Two-electron density-matrix bounds for quartet SiC⁺ at 2.6 Å, (7e, 8o)

The bond is stretched from 1.82 to 2.6 Å. H is the Coulomb Hamiltonian of 7 electrons in the 8 natural orbitals of a ⁴A₂ CASSCF/cc-pVDZ solution, with 6 inner orbitals (4 a₁, 1 b₁, 1 b₂) kept full. This finite model is defined by its integrals in double precision, and its lower bounds say nothing about the continuum.

Orbitals (C2v labels; main atomic weights):
1 (a₁): σ; Si 3s 47%, C 2s 46%
2 (a₁): σ*; Si 3s 50%, C 2s 45%
3 (a₁): σ; C 2p 61%, Si 3p 30%
4 (b₁), 5 (b₂): π; C 2p 70%, Si 3p 30%
6 (b₁), 7 (b₂): π*; Si 3p 69%, C 2p 30%
8 (a₁): σ*; Si 3p 59%, C 2p 35%

The determinant Φ with occupations |22111000⟩ and unpaired spins up lies at −326.2222 hartree. E is H's lowest quartet eigenvalue, in millihartree (mEh) from there, and −E will be called the correlation energy. How closely does each positivity condition bound E, and what does it forbid?

Energy bounds are rounded outwards (lower ones down, upper ones up). The gaps and percentages that follow come from the printed numbers, and are rounded down where marked ≥.

⟨H⟩ is linear in the one- and two-electron density matrices (the moments), so its minimum under conditions that every state obeys is a lower bound, here certified in interval arithmetic. The minimizing moments are called the optimum. With annihilators a, occupations n = a†a and their total N, ⟨B†B⟩ ≥ 0 for any linear combination B of monomials aa (D), a†a† (Q) or a†a (G). For aaa (T1) or a†aa (T2), the three-electron terms cancel in ⟨B†B + BB†⟩ ≥ 0. With S_z = S = 3/2, the sum rules are ⟨X(N↑ − 5)⟩ = ⟨X(N↓ − 2)⟩ = ⟨XS₊⟩ = 0 for X = 1 or a†a. They fix 10 ↑↑, 10 ↑↓ and 1 ↓↓ electron pairs, and 3, 18 and 15 hole pairs. The 876 distinct moments fill blocks of these sizes.
operators | A₁ | A₂ | B₁ | B₂
D, Q, ΔS_z = 0 | 24 | 8 | 16 | 16
D, Q, ΔS_z = ±1 | 8 | 4 | 8 | 8
G, ΔS_z = 0 | 48 | 16 | 32 | 32
G, ΔS_z = ±1 | 24 | 8 | 16 | 16
T1, ΔS_z = ±1/2 | 64 | 48 | 56 | 56
T1, ΔS_z = ±3/2 | 12 | 16 | 14 | 14
T2, ΔS_z = ±1/2 | 224 | 144 | 184 | 184
T2, ΔS_z = ±3/2 | 64 | 48 | 56 | 56

H couples Φ by V = 101 mEh to a function with occupations |22100110⟩ that lies Δ = 232 above it, so those two alone reach about Δ/2 − √(V² + Δ²/4) = −38. Full CI (352 ⁴A₂ functions) gives a state Ψ with the leading weights |22111000⟩ 0.807, |22100110⟩ 0.060, |22001101⟩ 0.021, |22010011⟩ 0.021, |22000111⟩ 0.0082, |11121100⟩ 0.0062 and occupations 1.954, 1.920, 0.960, 0.900, 0.900, 0.136, 0.136, 0.092. Ψ proves E ≤ −117.861 and is numerically exact, so a lower bound's gap to that is its own slack. Among cheaper upper bounds, CISD (83 functions) gives −101.7, CISDT (220 functions) gives −114.6 and CISDTQ (330 functions) gives −117.816, with excitations counted by orbital occupations.

In the ladder, Pauli caps each spin orbital at one electron. An eigenvalue is the least value of a condition's mean square over B with coefficients of norm 1, and the last column has those below −10⁻⁵ of the next two conditions, at each optimum.
conditions | E ≥ | gap | gap over −E | seconds | eigenvalues
D | −3312 | 3194.139 | 2710% | 0.3 | Q −2.4, G −9.9
D+Pauli | −2375 | 2257.139 | 1915% | 0.3 | Q −0.96, G −4.0
DQ | −1106 | 988.139 | 838% | 0.3 | G −1.4, T1 −0.41
DG | −149.0 | 31.139 | 26% | 0.5 | Q −0.030, T1 −0.052
DQG | −135.71 | 17.849 | 15% | 0.6 | T1 −0.034, T2 −0.039
DQG+T1 | −127.80 | 9.939 | 8.4% | 1.0 | T2 −0.013
DQG+T2 | −119.729 | 1.868 | 1.6% | 6.1 | T1 −0.00070
DQG+T1+T2 | −119.714 | 1.853 | 1.6% | 6.3 | –

D alone lets orbital 2 [σ*] hold 3.43 electrons, and Pauli closes 29% of the D gap.

The D+Pauli optimum violates Q, for example on orbitals 1 [σ] and 2 [σ*]. Take B₁ = a†₂↑a†₂↓ and B₂ = a†₁↑a†₁↓.
rounded mean of | Ψ | D+Pauli
B₁†B₁ = (1−n₂↑)(1−n₂↓) = 1 − n₂↑ − n₂↓ + n₂↑n₂↓ | 0.016 | 0.461
B₂†B₂ = (1−n₁↑)(1−n₁↓) = 1 − n₁↑ − n₁↓ + n₁↑n₁↓ | 0.008 | 0.290
B₁†B₂ = a₂↓a₂↑a†₁↑a†₁↓ = a†₁↑a†₁↓a₂↓a₂↑ | 0.010 | −1.245
In the last column the cross term's size exceeds the Cauchy–Schwarz limit √(0.461×0.290) = 0.366. For B = B₁ + B₂, ⟨B†B⟩ = 0.461 + 0.290 − 2×1.245 = −1.739, against 0.044 in Ψ. In all, Q closes 56% of the D+Pauli gap. Imposing this 2×2 block alone gives E ≥ −2215, or 13% of the gain from Q. All of Q on these 2 orbitals gives E ≥ −2044, or 26% of that gain.

The DQ optimum violates G, for example on orbital 1 [σ]. For B = a†₁↑a₁↓, B†B = (1−n₁↑)n₁↓ = n₁↓ − n₁↑n₁↓ has the mean 0.011 in Ψ, but −0.433 in that optimum. In all, G closes 98% of the DQ gap. Imposing this inequality alone gives E ≥ −1096, or 1.0% of the gain from G.

The DG optimum violates Q, for example on orbitals 4, 5 [π] and 6, 7 [π*]. Take B₁ = a†₆↑a†₇↑ and B₂ = a†₄↑a†₅↑.
rounded mean of | Ψ | DG
B₁†B₁ = (1−n₆↑)(1−n₇↑) = 1 − n₆↑ − n₇↑ + n₆↑n₇↑ | 0.825 | 0.754
B₂†B₂ = (1−n₄↑)(1−n₅↑) = 1 − n₄↑ − n₅↑ + n₄↑n₅↑ | 0.074 | 0.064
B₁†B₂ = a₇↑a₆↑a†₄↑a†₅↑ = a†₄↑a†₅↑a₇↑a₆↑ | −0.221 | −0.246
In the last column the cross term's size exceeds the Cauchy–Schwarz limit √(0.754×0.064) = 0.220. For B = B₁ + 3B₂, ⟨B†B⟩ = 0.754 + 9×0.064 − 6×0.246 = −0.146, against 0.165 in Ψ. In all, Q closes 43% of the DG gap. Imposing this 2×2 block alone gains next to nothing. All of Q on these 4 orbitals gains next to nothing.

The DQG optimum violates T1, for example on orbitals 1 [σ], 4, 5 [π] and 6, 7 [π*]. Take B₁ = a₅↑a₄↑a₁↓ and B₂ = a₇↑a₆↑a₁↓ (braces are anticommutators).
rounded mean of | Ψ | DQG
{B₁†, B₁} = n₁↓n₄↑n₅↑ + (1−n₁↓)(1−n₄↑)(1−n₅↑) = 1 − n₁↓ − n₄↑ − n₅↑ + n₁↓n₄↑ + n₁↓n₅↑ + n₄↑n₅↑ | 0.837 | 0.810
{B₂†, B₂} = n₁↓n₆↑n₇↑ + (1−n₁↓)(1−n₆↑)(1−n₇↑) | 0.082 | 0.056
{B₁†, B₂} = [n₁↓ + (1−n₁↓)]a†₄↑a†₅↑a₇↑a₆↑ = a†₄↑a†₅↑a₇↑a₆↑ | −0.221 | −0.233
In the last column the cross term's size exceeds the Cauchy–Schwarz limit √(0.810×0.056) = 0.213. For B = B₁ + 3B₂, ⟨B†B + BB†⟩ = 0.810 + 9×0.056 − 6×0.233 = −0.084, against 0.249 in Ψ. In all, T1 closes 44% of the DQG gap. Imposing this 2×2 block alone gives E ≥ −135.69, or 0.3% of the gain from T1. All of T1 on these 5 orbitals gives E ≥ −135.41, or 3.8% of that gain.

The DQG optimum violates T2, for example on orbitals 1 [σ], 2 [σ*], 5 [π] and 7 [π*]. Take B₁ = a†₅↓a₂↓a₁↓ and B₂ = a†₁↑a₇↑a₁↓.
rounded mean of | Ψ | DQG
{B₁†, B₁} = n₁↓n₂↓(1−n₅↓) + (1−n₁↓)(1−n₂↓)n₅↓ = n₅↓ + n₁↓n₂↓ − n₁↓n₅↓ − n₂↓n₅↓ | 0.925 | 0.912
{B₂†, B₂} = (1−n₁↑)n₁↓n₇↑ + n₁↑(1−n₁↓)(1−n₇↑) | 0.017 | −0.001
{B₁†, B₂} = −[n₁↓ + (1−n₁↓)]a†₁↑a†₂↓a₇↑a₅↓ = −a†₁↑a†₂↓a₇↑a₅↓ | 0.048 | 0.057
The last column's −0.001 for B₂ is already impossible, and the cross term makes it worse. For B = B₁ − 10B₂, ⟨B†B + BB†⟩ = 0.912 − 100×0.001 − 20×0.057 = −0.328, against 1.665 in Ψ. In all, T2 closes 90% of the DQG gap. Imposing this 2×2 block alone gains next to nothing. All of T2 on these 4 orbitals gives E ≥ −135.31, or 2.5% of the gain from T2.

The DQG+T1 optimum violates T2, for example on orbitals 1 [σ] and 2 [σ*]. For B = a†₂↑a₂↓a₁↓, {B†, B} = n₁↓(1−n₂↑)n₂↓ + (1−n₁↓)n₂↑(1−n₂↓) = n₂↑ − n₁↓n₂↑ + n₁↓n₂↓ − n₂↑n₂↓ has the mean 0.003 in Ψ, but −0.002 in that optimum. In all, T2 closes 81% of the DQG+T1 gap. Imposing this inequality alone gains next to nothing. All of T2 on these 2 orbitals gains next to nothing.

The optima's moments, here and above, are uncertified. In this selection, n with no arrow counts both spins, and S is an orbital's spin.
rounded mean of | Ψ | DQG+T1+T2 | DQG+T1 | DQG | DQ
n₁ | 1.954 | 1.949 | 1.937 | 1.917 | 1.203
n₂ | 1.920 | 1.911 | 1.888 | 1.869 | 1.194
n₃ | 0.960 | 0.948 | 0.950 | 0.959 | 0.781
n₄, n₅ | 0.900 | 0.905 | 0.892 | 0.887 | 0.804
n₆, n₇ | 0.136 | 0.135 | 0.167 | 0.186 | 0.776
n₈ | 0.092 | 0.111 | 0.107 | 0.111 | 0.664
a†₆↑a†₆↓a₂↓a₂↑ | −0.068 | −0.070 | −0.079 | −0.083 | −0.477
a†₈↑a†₈↓a₂↓a₂↑ | −0.055 | −0.055 | −0.060 | −0.056 | −0.344
a†₈↑a†₈↓a₁↓a₁↑ | −0.045 | −0.047 | −0.063 | −0.084 | 0.383
S₄·S₅ | 0.210 | 0.209 | 0.201 | 0.197 | 0.051
S₃·S₄ | 0.207 | 0.205 | 0.193 | 0.186 | 0.043

So −119.714 ≤ E ≤ −117.861. CISD provably holds at least 101.7/135.71 ≥ 74.9% of the correlation energy by DQG, and 101.7/119.714 ≥ 84.9% by DQG+T1+T2.